Solvable potentials from below for a linear potential in three dimensions

(a) A particle in three dimensions has H = −∇² + V with V = r/2 (ħ²/2m = 1). E₀ < E₁ < … are its levels among radial states. Bound the first levels from below, each by its own solvable potential, and enclose the spacing E₁ − E₀.
(b) E₀ < E₁ < … are its levels with angular momentum ℓ = 1. The rest is as in (a).
(c) E₀ < E₁ < … are its levels with angular momentum ℓ = 2. The rest is as in (a).

Bounds are rounded outwards (lower ones down, upper ones up). Percentages and bounds on E₁ − E₀ come from the rounded numbers as printed.

(a) Here ∇²ψ = ψ″ + 2ψ′/r, with weight r².

By the min–max principle, V ≥ V₀ + C everywhere puts each level at least C above the matching level of V₀. The best V₀ can differ for each n.

Level n = 0. The Coulomb potential V₀ = −1/r has levels eₙ = −1/(4(n + 1)²). Since
  r(V − V₀ − 7/5) = r²/2 − 7r/5 + 1 = (1/2)(r − 7/5)² + 1/50 ≥ 0
min–max gives E₀ ≥ −1/4 + 7/5 = 23/20.

Level n = 1. The Coulomb potential V₀ = −4/r has levels eₙ = −4/(n + 1)². Since
  r(V − V₀ − 14/5) = r²/2 − 14r/5 + 4 = (1/2)(r − 14/5)² + 2/25 ≥ 0
min–max gives E₁ ≥ −1 + 14/5 = 9/5.

Level n = 2. The Coulomb potential V₀ = −6/r has levels eₙ = −9/(n + 1)². Since
  r(V − V₀ − 24/7) = r²/2 − 24r/7 + 6 = (1/2)(r − 24/7)² + 6/49 ≥ 0
min–max gives E₂ ≥ −1 + 24/7 = 17/7.

Upper bounds. The eigenvalues of H on any two-dimensional subspace, its Ritz values, lie above E₀ and E₁ in turn. Take φ = r e^(−r) and the orthogonal χ = (r − 5/2)φ. Matrix elements are taken as (g, Hh) = ∫(g′h′ + Vgh). Averaging over the normalized φ², ⟨rⁿ⁺¹⟩/⟨rⁿ⟩ = (n + 5)/2, so ⟨1/r²⟩ = 1/3, ⟨1/r⟩ = 1/2, ⟨r⟩ = 5/2, ⟨r²⟩ = 15/2 and ⟨r³⟩ = 105/4. Then
  (φ, Hφ) = ⟨r/2 + 1 − 2/r + 1/r²⟩ = 5/4 + 1 − 1 + 1/3 = 19/12
  (φ, Hχ) = ⟨r²/2 − r/4 − 11/2 + 7/r − 5/(2r²)⟩ = 15/4 − 5/8 − 11/2 + 7/2 − 5/6 = 7/24
  (χ, Hχ) = ⟨r³/2 − 3r²/2 − 47r/8 + 101/4 − 45/(2r) + 25/(4r²)⟩ = 105/8 − 45/4 − 235/16 + 101/4 − 45/4 + 25/12 = 157/48
  ‖χ‖² = ⟨r² − 5r + 25/4⟩ = 15/2 − 25/2 + 25/4 = 5/4
The Ritz values solve (E − 19/12)(E − 157/60) = 49/720, so E₀ ≤ 21/10 − √((31/60)² + 49/720) = 21/10 − √134/20 < 1.53 and E₁ ≤ 21/10 + √((31/60)² + 49/720) = 21/10 + √134/20 < 2.68.

So 1.15 ≤ E₀ ≤ 1.53 and 1.80 ≤ E₁ ≤ 2.68, which gives 0.27 ≤ E₁ − E₀ ≤ 1.53. Numerically (not certified) the levels are 1.473, 2.575 and 3.478, so the lower bounds 1.15, 1.80 and 2.42 miss by 29%, 70% and 96% of the first spacing.

(b) Writing ψ = rYf(r), with Y a spherical harmonic, makes f a radial function in 5 dimensions, with ∇²f = f″ + 4f′/r and weight r⁴.

Level n = 0. The Coulomb potential V₀ = −8/(3r) has levels eₙ = −16/(9(n + 2)²). Since
  r(V − V₀ − 16/7) = r²/2 − 16r/7 + 8/3 = (1/2)(r − 16/7)² + 8/147 ≥ 0
min–max gives E₀ ≥ −4/9 + 16/7 = 116/63.

Level n = 1. The Coulomb potential V₀ = −6/r has levels eₙ = −9/(n + 2)². Since
  r(V − V₀ − 24/7) = r²/2 − 24r/7 + 6 = (1/2)(r − 24/7)² + 6/49 ≥ 0
min–max gives E₁ ≥ −1 + 24/7 = 17/7.

Level n = 2. The Coulomb potential V₀ = −8/r has levels eₙ = −16/(n + 2)². Since
  r(V − V₀ − 4) = r²/2 − 4r + 8 = (1/2)(r − 4)² ≥ 0
min–max gives E₂ ≥ −1 + 4 = 3.

Upper bounds. Take φ = r² e^(−3r/2) and the orthogonal χ = (r − 3)φ. Averaging over the normalized φ², ⟨rⁿ⁺¹⟩/⟨rⁿ⟩ = (n + 9)/3, so ⟨1/r²⟩ = 9/56, ⟨1/r⟩ = 3/8, ⟨r⟩ = 3, ⟨r²⟩ = 10 and ⟨r³⟩ = 110/3. Then
  (φ, Hφ) = ⟨r/2 + 9/4 − 6/r + 4/r²⟩ = 3/2 + 9/4 − 9/4 + 9/14 = 15/7
  (φ, Hχ) = ⟨r²/2 + 3r/4 − 57/4 + 24/r − 12/r²⟩ = 5 + 9/4 − 57/4 + 9 − 27/14 = 1/14
  (χ, Hχ) = ⟨r³/2 − 3r²/4 − 18r + 297/4 − 90/r + 36/r²⟩ = 55/3 − 15/2 − 54 + 297/4 − 135/4 + 81/14 = 131/42
  ‖χ‖² = ⟨r² − 6r + 9⟩ = 10 − 18 + 9 = 1
The Ritz values solve (E − 15/7)(E − 131/42) = 1/196, so E₀ ≤ 221/84 − √((41/84)² + 1/196) < 2.14 and E₁ ≤ 221/84 + √((41/84)² + 1/196) < 3.13.

So 1.84 ≤ E₀ ≤ 2.14 and 2.42 ≤ E₁ ≤ 3.13, which gives 0.28 ≤ E₁ − E₀ ≤ 1.29. Numerically (not certified) the levels are 2.117, 3.077 and 3.911, so the lower bounds 1.84, 2.42 and 3.00 miss by 29%, 68% and 95% of the first spacing.

(c) Writing ψ = r²Yf(r), with Y a spherical harmonic, makes f a radial function in 7 dimensions, with ∇²f = f″ + 6f′/r and weight r⁶.

Level n = 0. The Coulomb potential V₀ = −6/r has levels eₙ = −9/(n + 3)². Since
  r(V − V₀ − 173/50) = r²/2 − 173r/50 + 6 = (1/2)(r − 173/50)² + 71/5000 ≥ 0
min–max gives E₀ ≥ −1 + 173/50 = 123/50.

Level n = 1. The Coulomb potential V₀ = −9/r has levels eₙ = −81/(4(n + 3)²). Since
  r(V − V₀ − 21/5) = r²/2 − 21r/5 + 9 = (1/2)(r − 21/5)² + 9/50 ≥ 0
min–max gives E₁ ≥ −81/64 + 21/5 = 939/320.

Level n = 2. The Coulomb potential V₀ = −12/r has levels eₙ = −36/(n + 3)². Since
  r(V − V₀ − 39/8) = r²/2 − 39r/8 + 12 = (1/2)(r − 39/8)² + 15/128 ≥ 0
min–max gives E₂ ≥ −36/25 + 39/8 = 687/200.

Upper bounds. Take φ = r^(5/2) e^(−3r/2) and the orthogonal χ = (r − 4)φ. Averaging over the normalized φ², ⟨rⁿ⁺¹⟩/⟨rⁿ⟩ = (n + 12)/3, so ⟨1/r²⟩ = 9/110, ⟨1/r⟩ = 3/11, ⟨r⟩ = 4, ⟨r²⟩ = 52/3 and ⟨r³⟩ = 728/9. Then
  (φ, Hφ) = ⟨r/2 + 9/4 − 15/(2r) + 25/(4r²)⟩ = 2 + 9/4 − 45/22 + 45/88 = 239/88
  (φ, Hχ) = ⟨r²/2 + r/4 − 18 + 155/(4r) − 25/r²⟩ = 26/3 + 1 − 18 + 465/44 − 45/22 = 25/132
  (χ, Hχ) = ⟨r³/2 − 7r²/4 − 41r/2 + 481/4 − 190/r + 100/r²⟩ = 364/9 − 91/3 − 82 + 481/4 − 570/11 + 90/11 = 1871/396
  ‖χ‖² = ⟨r² − 8r + 16⟩ = 52/3 − 32 + 16 = 4/3
The Ritz values solve (E − 239/88)(E − 1871/528) = 625/23232, so E₀ ≤ 3305/1056 − √((437/1056)² + 625/23232) < 2.69 and E₁ ≤ 3305/1056 + √((437/1056)² + 625/23232) < 3.58.

So 2.46 ≤ E₀ ≤ 2.69 and 2.93 ≤ E₁ ≤ 3.58, which gives 0.24 ≤ E₁ − E₀ ≤ 1.12. Numerically (not certified) the levels are 2.676, 3.546 and 4.327, so the lower bounds 2.46, 2.93 and 3.43 miss by 25%, 71% and 103% of the first spacing.